# Aronszajn's intermediate Hamiltonians, which keep a few squares of a positive perturbation: one Cl–O σ bond and three lone pairs of chlorine peroxide with its Cl1–O2–O3–Cl4 dihedral at 0°

Chlorine peroxide (Cl₂O₂, SMILES ClOOCl, with its heavy atoms numbered from the left), turned about its O2–O3 bond so that the dihedral Cl1–O2–O3–Cl4 is 0° (from 85°). Bond lengths in Å: O3–Cl4 1.74. We keep 8 electrons in 5 delocalized RHF/6-31G orbitals, named by their main parts, and freeze the other 42. Filled in the mean field: 1 = s(Cl4) + σ(O3–Cl4), 2 = s(Cl4) − σ(O3–Cl4), 3 = p(O3), 4 = p(Cl4). Empty: 5 = σ*(O3–Cl4). The exchange integrals (pq|pq) listed below are rounded up, to keep the repulsion positive.

H = Σ h_pq E_pq + ½ Σ (pq|rs) (E_pq E_rs − δ_qr E_ps), where E_pq = a†_p↑ a_q↑ + a†_p↓ a_q↓. It is defined by these rounded integrals, in millihartree, with h_pq = h_qp and (pq|rs) = (qp|rs) = (rs|pq). Any others are zero.
h11 = −4218, h22 = −3839, h33 = −3653, h44 = −3342, h55 = −3440, h12 = 243, h14 = −7, h15 = 123, h24 = 11, h25 = 241, h45 = −13
(11|11) = 560, (11|22) = 477, (11|33) = 365, (11|44) = 510, (11|55) = 483, (22|22) = 516, (22|33) = 479, (22|44) = 416, (22|55) = 501, (33|33) = 824, (33|44) = 274, (33|55) = 512, (44|44) = 539, (44|55) = 407, (55|55) = 523
(12|12) = 120, (13|13) = 9, (14|14) = 100, (15|15) = 79, (23|23) = 30, (24|24) = 31, (25|25) = 158, (34|34) = 1, (35|35) = 23, (45|45) = 21
(11|14) = −6, (11|15) = −68, (11|24) = 1, (11|25) = 32, (11|45) = −1, (22|12) = −33, (22|14) = 1, (22|15) = 23, (22|24) = −1, (22|25) = −43, (22|45) = 4, (33|12) = −151, (33|14) = 8, (33|15) = 59, (33|24) = −9, (33|25) = −209, (33|45) = 10, (44|12) = 57, (44|15) = −58, (44|24) = 5, (44|25) = 72, (44|45) = −5, (55|12) = −63, (55|14) = 3, (55|15) = −2, (55|24) = −4, (55|25) = −69, (55|45) = 3
(12|14) = −1, (12|15) = 5, (12|24) = 4, (12|25) = 112, (12|45) = −5, (13|23) = −16, (13|35) = 12, (14|15) = 1, (14|24) = 38, (14|25) = −5, (14|45) = −21, (15|24) = −3, (15|25) = −40, (15|45) = 3, (23|34) = −1, (23|35) = −23, (24|25) = 6, (24|45) = 6, (25|45) = −6, (34|35) = 1

Proved bounds are rounded outwards, and the gaps between them come from the printed numbers. Means, estimates and other approximate numbers below are rounded one at a time, so a list of them can miss its exact total in the last digit, and one that shows as zero may just be small.

Let E be the lowest energy of 8 electrons in a singlet. The plan is to write H = B + V, where B's spectrum is known and V is positive, and then to keep just enough of V. We use the whole space to decide what to keep. But the proof needs V's action on only a few states, so it also works when there are infinitely many, provided that B has only finitely many levels, and no continuum, below E. Write n1 = E_11, T12 = E_12 + E_21 and so on.

## A trial state

H is small enough to diagonalize numerically, so we use the ground state and its energy to choose a short trial state, allowing up to nine configurations and 30 determinants in all. For an upper bound, mix these configurations, where |↑↓222⟩ means a†_1↑ a†_2↓ a†_3↑ a†_3↓ a†_4↑ a†_4↓ a†_5↑ a†_5↓ acting on the vacuum, and so on:
φ1 = |22220⟩
φ2 = |20222⟩
φ3 = |↑↓222⟩ − |↓↑222⟩
φ4 = |02222⟩
φ5 = |22022⟩
φ6 = |22202⟩
φ7 = |↑222↓⟩ − |↓222↑⟩
The determinant |22220⟩ has the energy −2·4218 − 2·3839 − 2·3653 − 2·3342 + 560 + 516 + 824 + 539 + 4·477 + 4·365 + 4·510 + 4·479 + 4·416 + 4·274 − 2·120 − 2·9 − 2·100 − 2·30 − 2·31 − 2·1 = −18163. By the Slater–Condon rules, the lower triangle of ⟨φi|H + 18163|φj⟩ is
φ1: 0
φ2: 158, 1041
φ3: 80, −106, 3004
φ4: 79, 120, −172, 1845
φ5: 23, 30, 32, 9, 781
φ6: 21, 31, −76, 100, 1, 716
φ7: 0, −224, 212, 132, −24, 42, 1886
Take ψ = 100 φ1 − 15 φ2 − 3 φ3 − 3 φ4 − 2 φ5 − 2 φ6 − φ7. Then ⟨ψ|H + 18163|ψ⟩ = −303232 and ⟨ψ|ψ⟩ = 10262, so E ≤ −18163 − 303232/10262 ≤ −18192.5.

## Choosing the solvable part

Taking V to be the whole repulsion would leave a lowest energy of about −30435, which is far too low. So put only the repulsion of the density's fluctuation into V. That is ½ Σ (pq|rs) δE_pq δE_rs, with each δE measured from its mean in φ1, and an exact Cholesky factorization shows that it is a sum of squares. What it leaves of H is
−14962 − 828 n1 − 490.5 n2 − 212.5 n3 − 210 n4 − 36 n5 + 14.5 T12 − 1.5 T14 + 18.5 T15 + 5 T24 + 7 T25
Squaring a_p ± a_q and its adjoint bounds each ±T_pq by n_p + n_q, by 4 − n_p − n_q, and so by 2. Use the first if φ1 has fewer than two electrons in p and q, the second if it has more, and otherwise 2. Putting those squares into V too leaves
B = −15097 − 812 n1 − 471 n2 − 212.5 n3 − 203.5 n4 − 36 n5

From here on, measure energies from −18163, so that the upper bound from ψ is −29.5. With the occupations written in a row, the lowest of B's 15 singlet levels are
−332 for 22220, −164.5 for 22211, −155.5 for 22121, 3 for 22202, 12 for 22112, 21 for 22022
Each square that we keep will have rank one, so adding it to B can lift only one level past a given energy. So a tight bound needs a square for each level of B below E. If no level lies between E and the energy of ψ, that is three squares.

## Keeping one square

Since V = H − B is positive, the Cauchy–Schwarz inequality gives V ≥ V|ψ⟩⟨ψ|V/⟨ψ|V|ψ⟩. More generally, for several states u,
V ≥ Σ V|u_j⟩ (S⁻¹)_jk ⟨u_k|V, with S_jk = ⟨u_j|V|u_k⟩,
because the difference is (1 − R)† V (1 − R), for R = Σ |u_j⟩ (S⁻¹)_jk ⟨u_k|V. Call B plus the right-hand side H′. It acts on each u just as H does, so it is best to start with a good trial state.
For the normalized ψ, V has a mean of about 279, and Vψ has a length of about 316, with 89% of its weight on 22220, 6.7% on 20222, 1.9% on 11222 and 1.9% on 02222, leaving out any smaller parts.

The lowest levels of H′ are now about −164.5, −155.5 and −29.9. In its lowest state, the part of V that has been left out has a mean of about 419.5.

## The second square

Let w be the lowest state of H′, normalized, and V′ the part of V that is left out. Adding a state χ to the u raises the energy of w by ⟨χ|V′|w⟩²/⟨χ|V′|χ⟩, but the lowest level can't rise past the present second one. For each new square, we evaluate that formula for every configuration of up to six determinants that the u don't already span. The leading candidates are those in the top three, either by that formula or by their weight in w. Here are the leading candidates out of 15 configurations, with computed values.

|22220⟩: weight 0.000 in w, raises its energy by 0.2, new lowest level −164.4
|222↑↓⟩ − |222↓↑⟩: weight 1.000 in w, raises its energy by 419.5, new lowest level −155.5
|2↑2↓2⟩ − |2↓2↑2⟩: weight 0.000 in w, raises its energy by 41.0, new lowest level −155.5
|20222⟩: weight 0.000 in w, raises its energy by 0.2, new lowest level −164.4
|↑22↓2⟩ − |↓22↑2⟩: weight 0.000 in w, raises its energy by 8.1, new lowest level −160.5

Take χ1 = |222↑↓⟩ − |222↓↑⟩. For the normalized χ1, V has a mean of about 420, and Vχ1 has a length of about 452, with 86% of its weight on 22211, 11% on 21212 and 2.9% on 12212, leaving out any smaller parts.

The lowest levels of H′ are now about −155.5, −29.9 and 2.8. In its lowest state, the part of V that has been left out has a mean of about 407.5.

## The third square

|22220⟩: weight 0.000 in w, raises its energy by 0.0, new lowest level −155.5
|22202⟩: weight 0.000 in w, raises its energy by 0.0, new lowest level −155.5
|22↑2↓⟩ − |22↓2↑⟩: weight 1.000 in w, raises its energy by 407.5, new lowest level −29.9
|2↑↓22⟩ − |2↓↑22⟩: weight 0.000 in w, raises its energy by 56.5, new lowest level −129.5
|↑2↓22⟩ − |↓2↑22⟩: weight 0.000 in w, raises its energy by 14.2, new lowest level −146.2

Take χ2 = |22↑2↓⟩ − |22↓2↑⟩. For the normalized χ2, V has a mean of about 408, and Vχ2 has a length of about 445, with 84% of its weight on 22121, 13% on 21122 and 2.7% on 12122, leaving out any smaller parts.

The lowest levels of H′ are now about −29.9, 2.8 and 11.9. In its lowest state, the part of V that has been left out has a mean of about 0.9.
The lowest level is now within about 12% of the upper bound, which is our rule for stopping.

## Proving the bound

Completing squares in two different orders shows that the number of levels of H′ below L is the number of levels of B below L, less the number of negative eigenvalues of the Weinstein–Aronszajn matrix
W_jk = S_jk + ⟨u_j|V (B − L)⁻¹ V|u_k⟩.
Take L = −30, which has three levels of B below it. With the states as written, and not normalized, the lower triangle of W is about
ψ: −825
χ1: 46.5, −1606
χ2: 0, 0, −1640
Gaussian elimination in exact arithmetic, on the unrounded matrix, gives pivots of about −825, −1603 and −1640, of which three are negative. So H′ has no level below L, and E ≥ −18163 − 30 = −18193.

## Result

So −18193.0 ≤ E ≤ −18192.5 is proved for this Hamiltonian. The window is 0.5 millihartree wide, against the 29.5 by which the upper bound lies below the mean-field determinant. Diagonalizing in floating point gives E ≈ −18192.7, which isn't part of the proof.

# The same method for 4 electrons in 4 orbitals of the molecule N=C=C=O with its C2–C3 bond stretched to 2.75 Å

The molecule C₂HNO (SMILES N=C=C=O, with its heavy atoms numbered from the left), with its C2–C3 bond stretched from 1.30 to 2.75 Å. It lies in the xy plane. Bond lengths in Å: N–C2 1.24. We keep 4 electrons in 4 localized RHF/6-31G orbitals, and freeze the other 24. Filled in the mean field: 1 = sp(C2), 2 = πz(N–C2). Empty: 3 = πz*(N–C2), 4 = π*(N–C2). The exchange integrals (pq|pq) listed below are rounded up, to keep the repulsion positive.

H = Σ h_pq E_pq + ½ Σ (pq|rs) (E_pq E_rs − δ_qr E_ps), where E_pq = a†_p↑ a_q↑ + a†_p↓ a_q↓. It is defined by these rounded integrals, in units of 10 millihartree, with h_pq = h_qp and (pq|rs) = (qp|rs) = (rs|pq). Any others are zero.
h11 = −192, h22 = −174, h33 = −153, h44 = −162, h23 = 14
(11|11) = 65, (11|22) = 37, (11|33) = 49, (11|44) = 52, (22|22) = 52, (22|33) = 49, (22|44) = 44, (33|33) = 54, (33|44) = 50, (44|44) = 56
(12|12) = 3, (13|13) = 8, (14|14) = 9, (23|23) = 15, (24|24) = 2, (34|34) = 3
(11|14) = 2, (11|23) = −12, (22|14) = −1, (22|23) = 7, (33|23) = −2, (44|14) = −1, (44|23) = −5
(12|13) = −4, (14|23) = −1, (24|34) = −1

Let E be the lowest energy of 4 electrons in a singlet.

## A trial state

H is small enough to diagonalize numerically, so we use the ground state and its energy to choose a short trial state, allowing up to nine configurations and 30 determinants in all. For an upper bound, mix these configurations, where |2↑↓0⟩ means a†_1↑ a†_1↓ a†_2↑ a†_3↓ acting on the vacuum, and so on:
φ1 = |2200⟩
φ2 = |2020⟩
φ3 = |0202⟩
φ4 = |0220⟩
φ5 = |2↑↓0⟩ − |2↓↑0⟩
φ6 = |0022⟩
φ7 = |0↑↓2⟩ − |0↓↑2⟩
φ8 = |↑↑↓↓⟩ − |↑↓↑↓⟩ − |↓↑↓↑⟩ + |↓↓↑↑⟩
φ9 = |2002⟩
The determinant |2200⟩ has the energy −2·192 − 2·174 + 65 + 52 + 4·37 − 2·3 = −473. By the Slater–Condon rules, the lower triangle of ⟨φi|H + 473|φj⟩ is
φ1: 0
φ2: 15, 82
φ3: 9, 0, 81
φ4: 8, 3, 3, 91
φ5: 2, −16, 0, 8, 104
φ6: 0, 9, 15, 2, 0, 147
φ7: 0, 0, 24, 2, 18, 6, 250
φ8: −4, −4, −4, 0, 4, −4, −8, 356
φ9: 2, 3, 3, 0, −2, 8, −8, 0, 76
Take ψ = 100 φ1 − 18 φ2 − 11 φ3 − 7 φ4 − 4 φ5 + 2 φ6 + φ7 + φ8 − 2 φ9. Then ⟨ψ|H + 473|ψ⟩ = −46436 and ⟨ψ|ψ⟩ = 10540, so E ≤ −473 − 46436/10540 ≤ −477.40.

## Choosing the solvable part

Taking V to be the whole repulsion would leave a lowest energy of about −746, which is far too low. So put only the repulsion of the density's fluctuation into V. That is ½ Σ (pq|rs) δE_pq δE_rs, with each δE measured from its mean in φ1, and an exact Cholesky factorization shows that it is a sum of squares. What it leaves of H is
−382 − 30.5 n1 − 32 n2 + 3 n3 − 5 n4 + 1.5 T14 + 4 T23
Squaring a_p ± a_q and its adjoint bounds each ±T_pq by n_p + n_q, by 4 − n_p − n_q, and so by 2. Use the first if φ1 has fewer than two electrons in p and q, the second if it has more, and otherwise 2. Putting those squares into V too leaves
B = −393 − 30.5 n1 − 32 n2 + 3 n3 − 5 n4

From here on, measure energies from −473, so that the upper bound from ψ is −4.40. With the occupations written in a row, the lowest of B's 20 singlet levels are
−45 for 2200, −19.5 for 1201, −18 for 2101, −11.5 for 1210, −10 for 2110, 6 for 0202, 7.5 for 1102, 9 for 2002
Each square that we keep will have rank one, so adding it to B can lift only one level past a given energy. So a tight bound needs a square for each level of B below E. If no level lies between E and the energy of ψ, that is five squares.

## Keeping one square

For the normalized ψ, V has a mean of about 37.3, and Vψ has a length of about 40.0, with 98% of its weight on 2200 and 1.6% on 2020, leaving out any smaller parts.

The lowest levels of H′ are now about −19.52, −18.00 and −11.50. In its lowest state, the part of V that has been left out has a mean of about 60.41.

## The second square

Here are the leading candidates out of 20 configurations, with computed values.

|2200⟩: weight 0.002 in w, raises its energy by 0.24, new lowest level −19.44
|2020⟩: weight 0.000 in w, raises its energy by 0.00, new lowest level −19.52
|↑20↓⟩ − |↓20↑⟩: weight 0.998 in w, raises its energy by 60.41, new lowest level −18.00
|↑↓↑↓⟩ − |↑↓↓↑⟩ − |↓↑↑↓⟩ + |↓↑↓↑⟩: weight 0.000 in w, raises its energy by 1.31, new lowest level −18.99
|↑02↓⟩ − |↓02↑⟩: weight 0.000 in w, raises its energy by 3.47, new lowest level −18.00

Take χ1 = |↑20↓⟩ − |↓20↑⟩. For the normalized χ1, V has a mean of about 60.5, and Vχ1 has a length of about 63.3, with 91% of its weight on 1201, 5.6% on 1021 and 2.4% on 1111, leaving out any smaller parts.

The lowest levels of H′ are now about −18.00, −11.50 and −10.02. In its lowest state, the part of V that has been left out has a mean of about 48.00.

## The third square

|2200⟩: weight 0.000 in w, raises its energy by 0.00, new lowest level −18.00
|2↑↓0⟩ − |2↓↑0⟩: weight 0.000 in w, raises its energy by 0.00, new lowest level −18.00
|2↑0↓⟩ − |2↓0↑⟩: weight 1.000 in w, raises its energy by 48.00, new lowest level −11.50
|20↑↓⟩ − |20↓↑⟩: weight 0.000 in w, raises its energy by 2.40, new lowest level −17.13
|0↑2↓⟩ − |0↓2↑⟩: weight 0.000 in w, raises its energy by 1.03, new lowest level −17.50

Take χ2 = |2↑0↓⟩ − |2↓0↑⟩. For the normalized χ2, V has a mean of about 48.0, and Vχ2 has a length of about 50.3, with 91% of its weight on 2101, 5.7% on 2011 and 2.5% on 0121, leaving out any smaller parts.

The lowest levels of H′ are now about −11.50, −10.02 and −4.45. In its lowest state, the part of V that has been left out has a mean of about 54.50.

## The fourth square

|2200⟩: weight 0.000 in w, raises its energy by 0.00, new lowest level −11.50
|2↑↓0⟩ − |2↓↑0⟩: weight 0.000 in w, raises its energy by 0.00, new lowest level −11.50
|↑2↓0⟩ − |↓2↑0⟩: weight 1.000 in w, raises its energy by 54.50, new lowest level −10.02
|↑↓20⟩ − |↓↑20⟩: weight 0.000 in w, raises its energy by 5.06, new lowest level −10.02
|↑0↓2⟩ − |↓0↑2⟩: weight 0.000 in w, raises its energy by 0.06, new lowest level −11.47

Take χ3 = |↑2↓0⟩ − |↓2↑0⟩. For the normalized χ3, V has a mean of about 54.5, and Vχ3 has a length of about 56.6, with 93% of its weight on 1210 and 7.0% on 1120, leaving out any smaller parts.

The lowest levels of H′ are now about −10.02, −4.45 and 5.87. In its lowest state, the part of V that has been left out has a mean of about 61.98.

## The fifth square

|2200⟩: weight 0.002 in w, raises its energy by 0.96, new lowest level −9.76
|2↑↓0⟩ − |2↓↑0⟩: weight 0.997 in w, raises its energy by 61.97, new lowest level −4.45
|2020⟩: weight 0.000 in w, raises its energy by 2.21, new lowest level −9.19
|0↑↓2⟩ − |0↓↑2⟩: weight 0.000 in w, raises its energy by 0.97, new lowest level −9.69

Take χ4 = |2↑↓0⟩ − |2↓↑0⟩. For the normalized χ4, V has a mean of about 62.0, and Vχ4 has a length of about 64.0, with 94% of its weight on 2110, 3.1% on 2020 and 2.0% on 0112, leaving out any smaller parts.

The lowest levels of H′ are now about −4.45, 5.87 and 7.49. In its lowest state, the part of V that has been left out has a mean of about 0.08.
The lowest level is now within about 12% of the upper bound, which is our rule for stopping.

## Proving the bound

Take L = −4.45, which has five levels of B below it. With the states as written, and not normalized, the lower triangle of W is about
ψ: −529
χ1: −406, −345
χ2: 0, 0, −226
χ3: 0, 0, −0.483, −717
χ4: −53.1, 56.2, 0, 0, −1247
Gaussian elimination in exact arithmetic, on the unrounded matrix, gives pivots of about −529, −34, −226, −717 and −963, of which five are negative. So H′ has no level below L, and E ≥ −473 − 4.45 = −477.45.

## Result

So −477.45 ≤ E ≤ −477.40 is proved for this Hamiltonian. The window is 0.05 wide (about 0.50 millihartree), against the 4.4 by which the upper bound lies below the mean-field determinant. Diagonalizing in floating point gives E ≈ −477.43, which isn't part of the proof.